O(2) quantum rotors on the simple orthorhombic lattice

Each site of the infinite simple orthorhombic lattice has a unit vector n with 2 components, whose squared angular momentum L² has levels l². A site has 2 a-axis bonds, 2 b-axis bonds and 2 c-axis bonds.
H = ½ Σ L_i² − ¼ Σ_a-axis n_i·n_j − ¾ Σ_b-axis n_i·n_j − (1/16) Σ_c-axis n_i·n_j.
Bound the ground-state energy per site, e.

Bounds are rounded outwards (lower ones down, upper ones up). Gaps come from the printed bounds.

Write the coupling as −(17/16)n·γn, where the matrix γ has 2/17 on a-axis bonds, 6/17 on b-axis bonds and 1/34 on c-axis bonds. Then −1 ≤ γ ≤ 1, and dropping L² gives e ≥ −17/16. Next give each bond the share |γ_ij| of its ends' kinetic energy. Its ground state is rotation invariant, and there it is |γ_ij| times the pendulum L² − (17/8) cos θ, with cos θ = n_i·n_j, which is tridiagonal on the zonal harmonics C_l, since cos θ C_l = ½(C_(l+1) + C_|l−1|). Its off-diagonal entries are negative, so putting any positive numbers in place of the C_l bounds it by the least ratio of a row's value to its C_l. Successive ratios C_l/C_(l−1) = 0.548, 0.211, 0.117, 1, 1, … give at least −1.166. The shares add up to ½ per site, so e ≥ −0.583.

Completing a square gives L_i² ≥ div F_i − F_i² for any tangent field F_i. For a matrix B = b(γ), let F_i be the part of (Bn)_i tangent to the sphere, and s = n_i·(Bn)_i. Then L_i² ≥ B_ii − s + s² − (Bn)_i², and s² − s ≥ −1/4. What is left of H is a quadratic form in unit vectors, which its extreme eigenvalue bounds, so
e ≥ ½ tr b − 1/8 − ½ max(b² + (17/8)γ),
with the trace taken per site and the maximum over −1 ≤ γ ≤ 1. Closed walks, with steps u = 2/17, v = 6/17 and w = 1/34, give tr γ² = 2u² + 2v² + 2w² = 161/578 and tr γ⁴ = 6u⁴ + 24u²v² + 24u²w² + 6v⁴ + 24v²w² + 6w⁴ ≈ 0.139, while tr γ = tr γ³ = 0.
b = 1.183 − 0.898γ has tr b = 1.183 and b² + (17/8)γ = 1.399489 + 0.000332γ + 0.806404γ² ≤ 2.2063, so e ≥ −0.637.
b = 1.443 − 0.877γ − 0.423γ² has tr b ≈ 1.32517 and b² + (17/8)γ = 2.082249 − 0.406022γ − 0.451649γ² + 0.741942γ³ + 0.178929γ⁴ ≤ 2.1455, so e ≥ −0.536.
b = 1.461 − 0.727γ − 0.381γ² − 0.256γ³ has tr b ≈ 1.35487 and b² + (17/8)γ = 2.134521 + 0.000706γ − 0.584753γ² − 0.194058γ³ + 0.517385γ⁴ + 0.195072γ⁵ + 0.065536γ⁶ ≤ 2.1346, so e ≥ −0.515.
The spherical model's b = √(2.125 − (17/8)γ) has tr b ≥ 1.3935 by Gauss quadrature, so e ≥ −0.491, which is the spin-wave energy less 1/8.

From above, independent rotors with |ψ|² = exp(κ cos θ) have ⟨cos θ⟩ = m(κ) = I₁(κ)/I₀(κ) and energy (1/8)κm − (17/16)m². At κ = 3, m = 0.8100 and e ≤ −0.393. The bound from a Jastrow state, |ψ|² = exp(−1.1 × potential energy), is only −0.160.

The table collects the lower bounds, by the degree of b. Gaps to −0.393 are relative to the best trial state's |e|, 0.393.
method | e ≥ | gap | seconds
single bonds | −0.583 | 48% | –
degree 1 | −0.637 | 62% | 0.007
degree 2 | −0.536 | 36% | 0.009
degree 3 | −0.515 | 31% | 0.01
degree 5 | −0.498 | 27% | 0.02
degree 8 | −0.493 | 25% | 0.06
square root | −0.491 | 25% | 0.1
So −0.491 ≤ e ≤ −0.393. Second-order perturbation theory gives −(1/16 + 9/16 + 1/256)/2 ≈ −0.314, above a trial state. Spin waves give −17/16 + 1/2 × 1.394 ≈ −0.37, above a trial state.
The structure factor S(k) averages to n² = 1 over the zone. For k ≠ 0, reflection positivity caps each component's susceptibility at 1/ε, with ε = (17/8)(1 − γ(k)), and its double commutator with H is 1/2. So S(k) ≤ ½√(2/ε), whose average is at most ½√2 × 0.834. The rest, at least 0.41, must sit at k = 0, which proves long-range order.

With the coupling scaled, and the better lower bound's gap relative to the size of the upper bound:
factor | e ≥ (bonds) | e ≥ (square root) | e ≤ | state | gap
1/8 | −0.0172 | −0.0099 | −0.0047 | Jastrow | 111%
1/4 | −0.0639 | −0.0423 | −0.0175 | Jastrow | 142%
1/2 | −0.209 | −0.164 | −0.084 | product | 95%
2 | −1.431 | −1.265 | −1.153 | product | 9.7%
4 | −3.254 | −2.982 | −2.853 | product | 4.5%
16 | −14.986 | −14.338 | −14.145 | product | 1.4%